Ising model on the fluorite lattice: how to share the energy among clusters

The infinite fluorite lattice has sites (0,0,0) of type A and (1,1,−1), (1,1,1) of type B, repeated with periods (2,2,0), (2,0,2) and (0,2,2), with metric R² = x² + y² + z². Each site has a spin σ = ±1, and H = Σ J σᵢσⱼ − Σ h σᵢ, counting each pair once, with couplings labelled by symmetry class.

class | R² | example | pairs per site
1 | 3 | (0,0,0) to (1,1,1), A–B | 8/3
2 | 4 | (−1,1,1) to (1,1,1), B–B | 2
3 | 8 | (−1,−1,1) to (1,1,1), B–B | 4

Bound the ground-state energy per site, E₀, for (J₁, J₂, J₃, h) = (3, 1, 1, 4), (3, 1, 1, 14) and (4, 1, 4, 4).

With spatial averages M = ⟨σ⟩ and C = ⟨σᵢσⱼ⟩, the energy per site is E = (8/3)J₁C₁ + 2J₂C₂ + 4J₃C₃ − (1/3)hM_A − (2/3)hM_B. If a cluster's energy ε averages to E over its symmetry images, then E₀ ≥ min ε. Equal shares divide each coefficient by the number of such terms in the cluster. Optimized shares, from a linear program, move weight between terms that are congruent under the lattice's symmetries. Consistent marginals also allow differences of congruent products that are not in H, which average to zero too. Every bound is checked exactly on all states. The clusters need not be nested, and a site's letter also stands for its value.

sites | cluster | terms in M_A, M_B, C₁, C₂, C₃ | states up to symmetry
9 | a (−1,−1,−1), b (1,−1,−1), c (−1,1,−1), d (1,1,−1), e (0,0,0), f (−1,−1,1), g (1,−1,1), k (−1,1,1), l (1,1,1) | 1, 8, 8, 12, 12 | 44
10 | a (1,−1,−1), b (3,−1,−1), c (1,1,−1), d (3,1,−1), e (0,0,0), f (4,0,0), g (1,−1,1), k (3,−1,1), l (1,1,1), m (3,1,1) | 2, 8, 8, 12, 12 | 123
11 | a (1,1,−1), b (0,0,0), c (2,2,0), d (1,−1,1), e (−1,1,1), f (1,1,1), g (3,1,1), k (1,3,1), l (2,0,2), m (0,2,2), o (1,1,3) | 4, 7, 16, 6, 12 | 180
14 | a (2,0,−2), b (1,−1,−1), c (3,−1,−1), d (1,1,−1), e (3,1,−1), f (2,−2,0), g (0,0,0), k (4,0,0), l (2,2,0), m (1,−1,1), o (3,−1,1), p (1,1,1), r (3,1,1), s (2,0,2) | 6, 8, 24, 12, 12 | 554

For (3, 1, 1, 4), take σ = −1 only where x + y − z ≡ 0, 3, 5 mod 8 (6-site cell). Its moments (M_A, M_B, C₁, C₂, C₃) are (0, 0, −1/2, 0, 0), so E₀ ≤ −4. The table gives a lowest state of each cluster under equal shares, and its lower bounds. Gaps, in brackets, are relative to the ordering energy (a uniformly random configuration’s energy minus this one’s), 4. An entry “same” repeats the bound to its left.

sites | lowest state | equal | optimized | marginals
9 | +++−−−+++ | −4 | same | same
10 | +−+−−++−+− | −26/3 (117%) | −9/2 (13%) | −40/9 (11%)
11 | +++−−−−−+++ | −34/7 (21%) | −38/9 (5.6%) | same
14 | +++−−−+−+−+−++ | −40/9 (11%) | same | same

So E₀ = −4. On 10 sites equal shares pick +−+−−++−+−, which, averaged over the cluster's symmetries, gives ⟨al⟩ = 1 but ⟨ad⟩ = −1, although these are congruent. On 10 sites optimized shares still allow ++++++−−−− (1/2) and +++−−++−+− (1/2), which give ⟨abcgl⟩ = −3/8 but ⟨abcdg⟩ = 1/8.

For (3, 1, 1, 14), take σ = −1 on type A and σ = +1 on type B. Its moments are (−1, 1, −1, 1, 1), so E₀ ≤ −20/3. Gaps, in brackets, are relative to the ordering energy, 20/3.

sites | lowest state | equal | optimized | marginals
9 | ++++−++++ | −20/3 | same | same
10 | +++−−++−+− | −26/3 (30%) | −244/33 (11%) | −62/9 (3.3%)
11 | ++++−−−++++ | −8 (20%) | −20/3 | same
14 | ++++−−−+++++−+ | −62/9 (3.3%) | same | same

So E₀ = −20/3. On 10 sites equal shares pick +++−−++−+−, which gives ⟨ac⟩ = 1/2 but ⟨ab⟩ = −1/2. On 10 sites optimized shares still allow ++++++−−−− (2/11), +++++−−+−+ (8/11) and ++−−++−−++ (1/11), which give ⟨acgm⟩ = 3/11 but ⟨abcm⟩ = −5/11.

For (4, 1, 4, 4), take σ = −1 only at (1,1,1), (1,3,1), with periods (2,0,2), (2,0,−2), (0,4,0) (6-site cell). Its moments are (1, 0, 0, −1/3, −1/3), so E₀ ≤ −22/3. Gaps, in brackets, are relative to the ordering energy, 22/3. Consistent marginals gain nothing over optimized shares on these clusters.

sites | lowest state | equal | optimized
9 | ++−−+−−++ | −22/3 | same
10 | +−+−−++−+− | −46/3 (109%) | −28/3 (27%)
11 | +++−−−−−+++ | −214/21 (39%) | −82/9 (24%)
14 | +++−−−+−+−+−++ | −28/3 (27%) | same

So E₀ = −22/3.

The linear programs for the two largest clusters took 0.07 s on 11 sites and 0.2 s on 14 sites.